Sharing the kinetic energy among the terms of the Cornell potential for bottomonium

In the continuum in three dimensions, H = −0.2∇² + V(r), in GeV and GeV⁻¹, for two quarks of mass 5, with V(r) = −0.4/r + 0.15r. Bound the lowest level E for ℓ = 0, ℓ = 1 and ℓ = 3 by splitting H into two one-term problems. Errors, in brackets, are relative to the kinetic energy.

Bounds are rounded outwards (lower ones down, upper ones up), and the scaled levels ε are rounded down. Errors come from the printed numbers.

Give each term a share x of T = −0.2∇². The lowest level of a sum is at least the sum of the lowest levels, which by scaling are 0.8ε/x for −0.4/r and 0.2·0.75^(2/3) x^(1/3) ε for 0.15r. Each ε is the level for coefficients of unit size. It depends on λ, where the centrifugal term is (λ² − ¼)/r². For −1/r, ε = −1/(1 + 2λ)². Validated node counts bound ε from below in the other cases. The best shares make ⟨T⟩ equal in the pieces' own ground states. Next, λ²/r² can have its own shares y, so that a piece's kinetic part is proportional to x(−d²/dr² − 1/(4r²)) + yλ²/r², and its own λ is λ√(y/x). The best y make the pieces agree on ⟨1/r²⟩ too. Moments are uncertified, as is a piece's slack, which is its energy in the true state minus its lowest level. Errors are measured from the middle of the true level's interval.

For ℓ = 0, λ = 0.5, and the true level has −0.014202 < E < −0.014201, ⟨T⟩ ≈ 0.342 and ⟨1/r²⟩ ≈ 3.16. With ε = −0.25 and 2.3381, equal shares give −0.4000 + 0.3064, or E ≥ −0.094 (23%), and ⟨T⟩ ≈ 0.800 and 0.204. Shares 0.767 and 0.233 give −0.26076 + 0.23753, or E ≥ −0.0233 (2.7%), with ⟨T⟩ ≈ 0.340 and 0.340, and ⟨1/r²⟩ ≈ 3.40 and 2.45. With both kinds of share:
term | x | y | own λ | ε | level | ⟨1/r²⟩ | share of slack
−0.4/r | 0.67 | 0.867 | 0.56878 | −0.21886 | −0.26133 | 3.21 | 38%
0.15r | 0.33 | 0.133 | 0.31742 | 2.12815 | 0.24280 | 3.20 | 62%
This sums to E ≥ −0.0186 (1.3%), so y removes 52% of the error. The radial function exp(−½r/b) has ⟨H⟩ ≈ 0.05/b² − 0.2/b + 0.45b. At b = 0.378 that is 0.34993 − 0.52910 + 0.17010, so E ≤ −0.0090 (1.5%). The radial function exp(−½(r/b)^1.2) has ⟨H⟩ ≈ 0.0934046/b² − 0.2716371/b + 0.313482b. At b = 0.523 that is 0.341480 − 0.519383 + 0.163951, so E ≤ −0.01395 (0.074%).

For ℓ = 1, λ = 1.5, and the true level has 0.348834 < E < 0.348835, ⟨T⟩ ≈ 0.269 and ⟨1/r²⟩ ≈ 0.403. With ε = −0.0625 and 3.36125, equal shares give −0.10000 + 0.44045, or E ≥ 0.3404 (3.1%), and ⟨T⟩ ≈ 0.200 and 0.294. Shares 0.431 and 0.569 give −0.11601 + 0.45984, or E ≥ 0.3438 (1.9%), with ⟨T⟩ ≈ 0.269 and 0.269, and ⟨1/r²⟩ ≈ 0.449 and 0.378. With both kinds of share:
term | x | y | own λ | ε | level | ⟨1/r²⟩
−0.4/r | 0.25 | 0.51 | 2.1424 | −0.0358042 | −0.114573 | 0.405
0.15r | 0.75 | 0.49 | 1.2124 | 3.08456 | 0.462684 | 0.405
This sums to E ≥ 0.34811 (0.27%), so y removes 86% of the error. The radial function r exp(−½(r/b)^1.5) has ⟨H⟩ ≈ 0.2429667/b² − 0.2166292/b + 0.323956b. At b = 0.952 that is 0.268085 − 0.227552 + 0.308406, so E ≤ 0.34894 (0.039%).

For ℓ = 3, λ = 3.5, and the true level has 0.7135594 < E < 0.7135595, ⟨T⟩ ≈ 0.321 and ⟨1/r²⟩ ≈ 0.107. With ε = −0.015625 and 5.05092, equal shares give −0.0250 + 0.6619, or E ≥ 0.636 (24%), and ⟨T⟩ ≈ 0.0500 and 0.441. Shares 0.197 and 0.803 give −0.06345 + 0.77508, or E ≥ 0.7116 (0.61%), with ⟨T⟩ ≈ 0.322 and 0.322, and ⟨1/r²⟩ ≈ 0.115 and 0.105. With both kinds of share:
term | x | y | own λ | ε | level | ⟨1/r²⟩
−0.4/r | 0.085 | 0.22 | 5.6308 | −0.0066513 | −0.0626005 | 0.107
0.15r | 0.915 | 0.78 | 3.2315 | 4.84198 | 0.7760699 | 0.107
This sums to E ≥ 0.713469 (0.028%), so y removes 95% of the error. The radial function r³ exp(−½(r/b)^1.6) has ⟨H⟩ ≈ 0.4599148/b² − 0.1497209/b + 0.4324618b. At b = 1.2 that is 0.3193853 − 0.1247674 + 0.5189542, so E ≤ 0.713573 (0.0042%).